Stretching zero-point energy of propargylphosphine

Consider the 8 bonds of propargylphosphine (SMILES C#CCP), with the dihedral C–C–P–(lone pair) near 180°, leaving out all other motion: 1 is C–C (1.454 Å, a = 1.82 Å⁻¹); 2 is C–C (1.212 Å, a = 1.88 Å⁻¹); 3 is C–P (1.896 Å, a = 1.55 Å⁻¹); 4 and 5 are C–H (1.104 Å, a = 1.96 Å⁻¹); 6 is C–H (1.073 Å, a = 1.87 Å⁻¹); 7 and 8 are P–H (1.429 Å, a = 1.63 Å⁻¹). With Δrᵢ a bond's extension and aᵢ its Morse parameter, let xᵢ = aᵢΔrᵢ ∈ ℝ, pᵢ = −i∂/∂xᵢ and yᵢ = 1 − exp(−xᵢ). Wilson's kinetic matrix and B3LYP/def2-SVP force constants, rounded and without couplings under 0.4%, give symmetric matrices g and f. In cm⁻¹, H = p·gp + y·fy, with

p·gp = 9.31p₁² + 9.93p₂² + 4.68p₃² + 69.7(p₄² + p₅²) + 63.4p₆² + 45.9(p₇² + p₈²) − 9.6p₁p₂ − 3.5(p₁p₃ + p₁p₄ + p₁p₅) − 9.9p₂p₆ − 2.4(p₃p₄ + p₃p₅) − 0.32(p₃p₇ + p₃p₈) − 3p₄p₅,
y·fy = 42400y₁² + 122000y₂² + 27100y₃² + 34000(y₄² + y₅²) + 46300y₆² + 31000(y₇² + y₈²) + 2900y₁y₂ + 3800y₁y₃ + 1800(y₁y₄ + y₁y₅) − 1000y₂y₃ − 1200y₂y₆ + 930(y₃y₄ + y₃y₅) + 470y₄y₅.

Bound its lowest eigenvalue E. All claims are about this model, not about experiment.

Bounds, including any figure marked "at least", are rounded outwards (lower ones down, upper ones up); within lower bounds, ε and d·η/2 are rounded up, and the bonds' energies down. The percentages below come from the printed numbers.

Uncoupled, each bond would be a Morse oscillator with energy √(gᵢᵢfᵢᵢ) − gᵢᵢ/4, in all 625.959 + 1098.181 + 354.959 + 2·1521.990 + 1697.457 + 2·1181.379 = 9183.294. Since |2gᵢⱼpᵢpⱼ| ≤ ε(gᵢᵢpᵢ² + gⱼⱼpⱼ²) for ε = |gᵢⱼ|/√(gᵢᵢgⱼⱼ), and likewise for f, paying for the cross terms leaves the shares (0.096, 0.302, 0.578, 0.842, 0.842, 0.802, 0.989, 0.989) of the gᵢᵢ and (0.874, 0.962, 0.902, 0.953, 0.953, 0.992, 1, 1) of the fᵢᵢ. So E ≥ 181.76 + 592.51 + 256.46 + 2·1364.3 + 1515.48 + 2·1174.92 = 7624.65, and with one quantum in bond 1 the next level is at least 7986.85.

Completing a square with any vector field F(x) gives p·gp ≥ div F − F·g⁻¹F. Take F = N(y − η) for a matrix N with diagonal d, so that div F = Σdᵢ(1 − yᵢ), and put η = f⁻¹d/2. What remains is a quadratic form, and

E ≥ tr N − d·η/2 whenever f − Nᵀg⁻¹N ⪰ 0.

For N = diag(281.4, 633.4, 218.5, 1450, 1450, 1531.3, 1188, 1188) that matrix has the pivots 29400, 57300, 14900, 2880, 2250, 505, 126, 0.359, and E ≥ 7940.6 − 67.52. The choice N = √(gf) makes the matrix vanish. Its trace is half the sum of the harmonic frequencies 654.9, 1047.5, 2230.4, 2385.7, 2385.7, 3053.9, 3101.0, 3477.5, which before their rounding is at least 9168.37. It has d = (581.11, 1071.00, 345.27, 1538.48, 1538.48, 1708.33, 1192.85, 1192.85) and η = (0.00552, 0.00444, 0.00530, 0.0223, 0.0223, 0.0185, 0.0192, 0.0192), whose unrounded values give d·η/2 ≤ 77.89.

From above, take the product of exp(−bᵢ(1 − mᵢ)xᵢ + bᵢyᵢ), with b = (67.49, 110.8, 76.1, 22.09, 22.09, 27.02, 25.99, 25.99) and means ⟨y⟩ = m = (0.00606, 0.00455, 0.00547, 0.0222, 0.0222, 0.0186, 0.0192, 0.0192). Its energy is 4553.11 (kinetic) + 4553.03 (variances) + 78.30 (m·fm). Ritz's method multiplies it by polynomials in y. Each distance below is to the best opposite bound, 9090.48 or 9090.78, relative to the anharmonic correction 77.89.

method | bound | distance | time
N diagonal | ≥ 7873.08 | 1560% | 30 ms
N on bonds that meet (30 entries) | ≥ 9057.6 | 43% | 60 ms
N full (64 entries) | ≥ 9090.48 | 0.39% | 20 ms
degree 0 (1 function) | ≤ 9184.5 | 121% | 50 ms
degree 2 (45 functions) | ≤ 9097.5 | 9.0% | 50 ms
degree 4 (495 functions) | ≤ 9091.27 | 1.0% | 80 ms
degree 6 (3003 functions) | ≤ 9090.78 | 0.39% | 200 ms

Temple's inequality cannot start, since 7986.85 is 1100 below the trial energy. So 9090.48 ≤ E ≤ 9090.78 for propargylphosphine, and the uncoupled value is too high by at least 92.

Forcing some entries of N to zero, and maximizing its trace again, shows what the 5 kinds of pair with the largest |NᵢⱼNⱼᵢ| are worth; the loss is the fall in the lower bound. Couplings are relative to the geometric mean of the diagonal, and the correlation of the y's is the Ritz state's.

pairs | bonds | in g | in f | correlation | loss
(1,2) | C–C, C–C | −0.499 | 0.020 | −0.272 | 410
(2,6) | C–C, C–H | −0.197 | −0.008 | −0.095 | 250
(1,3) | C–C, C–P | −0.265 | 0.056 | −0.173 | 100
(2,3) | C–C, C–P | 0 | −0.009 | −0.009 | 22
(1,4) (1,5) | C–C, C–H | −0.069 | 0.024 | −0.043 | 36

For other masses, recalculate the full N, and the Ritz value at degree 6 with b and m adapted to the new g. A deuteron on bond 4 makes g₄₄ = 37.6 and 8687.38 ≤ E ≤ 8687.69. A deuteron on bond 6 makes g₆₆ = 34.18 and 8632.54 ≤ E ≤ 8632.89. A deuteron on bond 7 makes g₇₇ = 23.7 and 8760.31 ≤ E ≤ 8760.61. In this model deuterium therefore prefers bond 6 (C–H), by at least 54 cm⁻¹.

Gaps and ratios use the printed bounds unless stated. Intermediate decimals and uncertified values are each rounded from full precision. The final lower bound is that of the full N, kept to eight decimals.